Exact dimer ground states of a spin-(1, 1, ½, ½) chain with two dimers per cell

Each cell n ∈ ℤ has spins aₙ, bₙ, cₙ and dₙ of lengths 1, 1, ½ and ½ (ħ = 1), in that order. With Tₙ = aₙ + bₙ and Uₙ = cₙ + dₙ,

H = D + λV, D = Σₙ [0.5 Tₙ² + 0.5 Uₙ²], V = Σₙ [cₙ·Tₙ + aₙ₊₁·Tₙ + bₙ·Uₙ].

Singlets on these dimers have energy 0. Bracket the range −λ₋ ≤ λ ≤ λ₊ in which no state is lower.

Bounds are rounded outwards (lower ones down, upper ones up). Percentages come from the printed bounds.

If C is a spin, or a sum of spins, outside a dimer of total spin T, and has length at most ℓ, then −r T²/2 ≤ C·T ≤ ℓ T²/2, with r = 1 for ℓ = ½ and ℓ + 1 otherwise, the triplet being the worst case. H ≥ 0 as long as each dimer's term in D pays for its terms in λV.

For λ > 0, the terms of V, grouped by dimer, obey (cₙ + aₙ₊₁)·Tₙ ≥ −(5/2) Tₙ²/2 and bₙ·Uₙ ≥ −2 Uₙ²/2, so λ₊ ≥ 2/5. H is also the sum of the translates of

(5/12) T₁² + (1/12) T₂² + 0.5 U₁² + λ[c₁·T₁ + a₂·T₁ + b₁·U₁],

which on a₁…b₂ first turns negative at |λ| = 0.5217 for total spin 0, 0.4627 for 1, 0.5920 for 2 and 0.9464 for 3 (and no sooner for any other), so λ₊ ≥ 0.462.

Any state with ⟨λV⟩ < 0 wins once |λ| > ⟨D⟩/|⟨V⟩|. Trial states that gained little or nothing are left out. As a product state that repeats every two cells, couple b₁ with c₁ + d₁ (spin 1) to a singlet, so that, for example, ⟨b₁·c₁⟩ = −1; likewise b₂ with c₂ + d₂; point a₁ up and a₂ down. Per cell this has ⟨D⟩ = 3 and ⟨V⟩ = −4, so λ₊ ≤ 3/4. The best state of a finite run, with singlets elsewhere, gives λ₊ ≤ 0.6338 on a₁…b₂ (total spin 1) and 0.6057 on a₁…d₂ (1). Matrix-product states of bond dimension χ give λ₊ ≤ 1.5241/2.5904 ≤ 0.5884 (χ = 4), 1.2905/2.3469 ≤ 0.5499 (χ = 8) and 1.0546/1.9615 ≤ 0.5377 (χ = 16). The shares printed above for a₁…b₂ are rounded, so its optimized bound below is higher. Sharing each term among its copies in a cluster, equally or optimally, gives these lower bounds on λ₊:

best cluster tried of each length | equal shares | optimized | short of 0.5377 by | time
a₁…a₂ | 0.439 | 0.439 | 18% | 0.03 s
a₁…b₂ | 0.402 | 0.463 | 14% | 0.04 s
a₁…c₂ | 0.425 | 0.464 | 14% | 0.09 s
a₁…d₂ | 0.4369 | 0.477 | 11% | 0.2 s
a₁…a₃ | 0.439 | 0.513 | 4.6% | 2 s
d₁…a₄ | 0.439 | 0.513 | 4.6% | 7 s

So 0.513 ≤ λ₊ ≤ 0.5377. The lower bound comes from the row a₁…a₃, and the upper from the state with χ = 16, by separate certificates that are not printed.

For λ < 0, the terms of −V, grouped by dimer, obey −(cₙ + aₙ₊₁)·Tₙ ≥ −(3/2) Tₙ²/2 and −bₙ·Uₙ ≥ −Uₙ²/2, so λ₋ ≥ 2/3. H is also the sum of the translates of

0.5 T₁² + 0.5 U₁² + λ[c₁·T₁ + a₂·T₁ + b₁·U₁],

which on a₁…a₂ first turns negative at |λ| = 1.4314 for total spin 1, 0.76599 for 2, 0.8736 for 3 and 1.0000 for 4 (and no sooner for any other), so λ₋ ≥ 0.765.

As a product state that repeats every cell, point a₁, b₁, c₁, d₁ up. Per cell this has ⟨D⟩ = 4 and ⟨V⟩ = 4, so λ₋ ≤ 1. Finite runs give λ₋ ≤ 0.9703 on a₁…b₂ (total spin 1) and 0.9317 on a₁…d₂ (1). Matrix-product states give λ₋ ≤ 1.7181/1.9802 ≤ 0.8677 (χ = 8), 0.9400/1.1337 ≤ 0.8292 (χ = 16) and 0.8995/1.0879 ≤ 0.8269 (χ = 32). Clusters give these lower bounds on λ₋:

best cluster tried of each length | equal shares | optimized | short of 0.8269 by | time
a₁…a₂ | 0.7659 | 0.7659 | 7.4% | 0.02 s
d₁…a₃ | 0.7659 | 0.7659 | 7.4% | 0.03 s
c₁…a₃ | 0.616 | 0.7659 | 7.4% | 0.05 s
a₁…d₂ | 0.608 | 0.767 | 7.2% | 0.1 s
a₁…a₃ | 0.7659 | 0.786 | 4.9% | 1 s
d₁…a₄ | 0.7659 | 0.786 | 4.9% | 5 s

So 0.786 ≤ λ₋ ≤ 0.8269. The lower bound comes from the row a₁…a₃, and the upper from the state with χ = 32, by separate certificates that are not printed.